One proton and four neutrons in the 0d5/2 shell with an attraction in J = 4 pairs alone: bounds on the lowest I = 5/2, T = 3/2 level

One proton and four neutrons occupy one j = 5/2 orbit, a finite basis of 12 states. In MeV,
H = −n₄,
where n_J counts the pairs of angular momentum J = 0, …, 5 (isospin 1 for even J, 0 for odd). The lowest level thus has as many J = 4 pairs as its quantum numbers permit. Bound E, the lowest of the two levels with total spin I = 5/2 and isospin T = 3/2.

Bounds are rounded outwards (lower ones down, upper ones up). Gaps and percentages come from the printed numbers.

⟨H⟩ depends only on the mean n_J ≥ 0, so minimizing it under any conditions that every state obeys bounds E from below. There are 5·4/2 = 10 pairs, so E ≥ 10·(−1) = −10. Written as a sum over pairs, T² fixes Y = n₀ + n₂ + n₄ at T(T + 1)/2 + 3·5·3/8 = 15/2. Likewise I² fixes X = 2 n₁ + 6 n₂ + 12 n₃ + 20 n₄ + 30 n₅ at I(I + 1) + 5·3·j(j + 1) = 35/4 + 525/4 = 140. These sum rules give −6.75, at n₀ = 3/4, n₁ = 5/2 and n₄ = 27/4.

The square of the rank-k multipole operator (k = 2, …, 5) can't be negative. Recoupled into pairs, it is G_k = 5 + 2 Σ R_k(J) n_J ≥ 0, with R_k(J) = −6(−1)^J{5/2 5/2 J; 5/2 5/2 k} (a 6j symbol). The isovector one (k ≥ 1) is G′_k = 15 + 2 (Σ_(J even) − 3 Σ_(J odd)) R_k(J) n_J ≥ 0. The SO(5) quasi-spin Casimir gives n₀ = [(5 − v)(13 − v)/4 + t(t + 1) − 15/4]/6 at seniority v and reduced isospin t. State counting allows (v, t) = (1, 1/2) and (3, 1/2), with n₀ = 3/2 and 1/3, so 1/3 ≤ n₀ ≤ 3/2.

Of these 11 inequalities the minimum violates two. Each step imposes the violated one that raises the bound most. Bounds come from the unrounded minima.
1. G₃ = 5 − (210 n₀ + 66 n₁ − 87 n₂ − 79 n₃ + 95 n₄ − 25 n₅)/105 is −4.18 there. Imposing G₃ ≥ 0 gives E ≥ −6.02, at n₁ = 106/55, n₂ = 114/77, n₃ ≈ 0.573 and n₄ ≈ 6.02. In its place, G′₂ (which was −0.11) would give −6.75.
2. Imposing n₀ ≥ 1/3 gives E ≥ −5.84, at n₀ = 1/3, n₁ = 81/55, n₂ ≈ 1.33, n₃ ≈ 1.03 and n₄ ≈ 5.84.
Now all 11 hold. The linear program's multipliers give a certificate, in which no term after the first is negative in this sector. Using Σ n_J = 10,
H = −899/154 + (9/11) n₅ + (3/11) G₃ + (6/11) (n₀ − 1/3) − (19/77) (Y − 15/2) − (29/770) (X − 140) ≥ −899/154.
Leaving out one group at a time, the linear program falls to −6.75 without the odd-rank G_k and to −6.02 without seniority, and can spare the G′_k or the even-rank G_k.

Trial states in this sector bound E from above. The one of seniority 1, with n_J ≈ 1.50, 0.36, 2.14, 0.83, 3.86, 1.31, gives E ≤ −3.85. One of greatest G₂, with n_J ≈ 1.27, 0.61, 2.59, 0.35, 3.64, 1.54, gives E ≤ −3.63. The best I = 5/2, T = 3/2 vector in 9 determinants (20 ms), with n_J ≈ 0.79, 0.28, 2.47, 1.49, 4.25, 0.73, gives E ≤ −4.24. The best vector's excess of 1.60 MeV over −5.84 comes from the certificate's terms (multiplier times value in the unrounded state), led by (3/11)·2.75 for G₃ (47%), (9/11)·0.727 for n₅ (37%) and (6/11)·0.452 for (n₀ − 1/3) (15%). The other 1% is rounding.

For O of the form a†a†a† (T1) or a†a†a (T2), the three-body terms of O†O + OO† ≥ 0 cancel, which leaves 25 matrix conditions on the n_J, of size ≤ 6. Step 2 violates five, above all T2 at rank 1/2 and isospin 1/2. That one implies −124 n₀ − 37 n₁ + 199 n₂ + 135 n₃ − 82 n₄ + 51 n₅ ≥ 0, where step 2 has −171, and this cut alone gives −5.51. With all 25, a minimum (uncertified) has n_J ≈ 0.33, 1.00, 1.81, 1.38, 5.36, 0.11.
conditions | E ≥ | gap | time
sum rules | −6.75 | 251% | <1 ms
linear program | −5.84 | 160% | <1 ms
+ T1 | −5.74 | 150% | 10 ms
+ T2 | −5.36 | 112% | 20 ms
Gaps to the upper bound are shares of the 1 MeV spread of the pair energies. So −5.36 ≤ E ≤ −4.24 MeV, with the lower bound from the T2 row, whose own certificate isn't printed.

Adding ⟨H⟩ ≤ −4.24 and extremizing each n_J encloses its mean in the true lowest state.
J | linear program | + T1, T2
0 | 0.33 to 1.50 | 0.33 to 1.50
1 | 0.00 to 1.88 | 0.00 to 1.30
2 | 0.83 to 2.93 | 1.71 to 2.93
3 | 0.00 to 2.50 | 0.18 to 2.02
4 | 4.24 to 5.84 | 4.24 to 5.36
5 | 0.00 to 1.36 | 0.03 to 1.17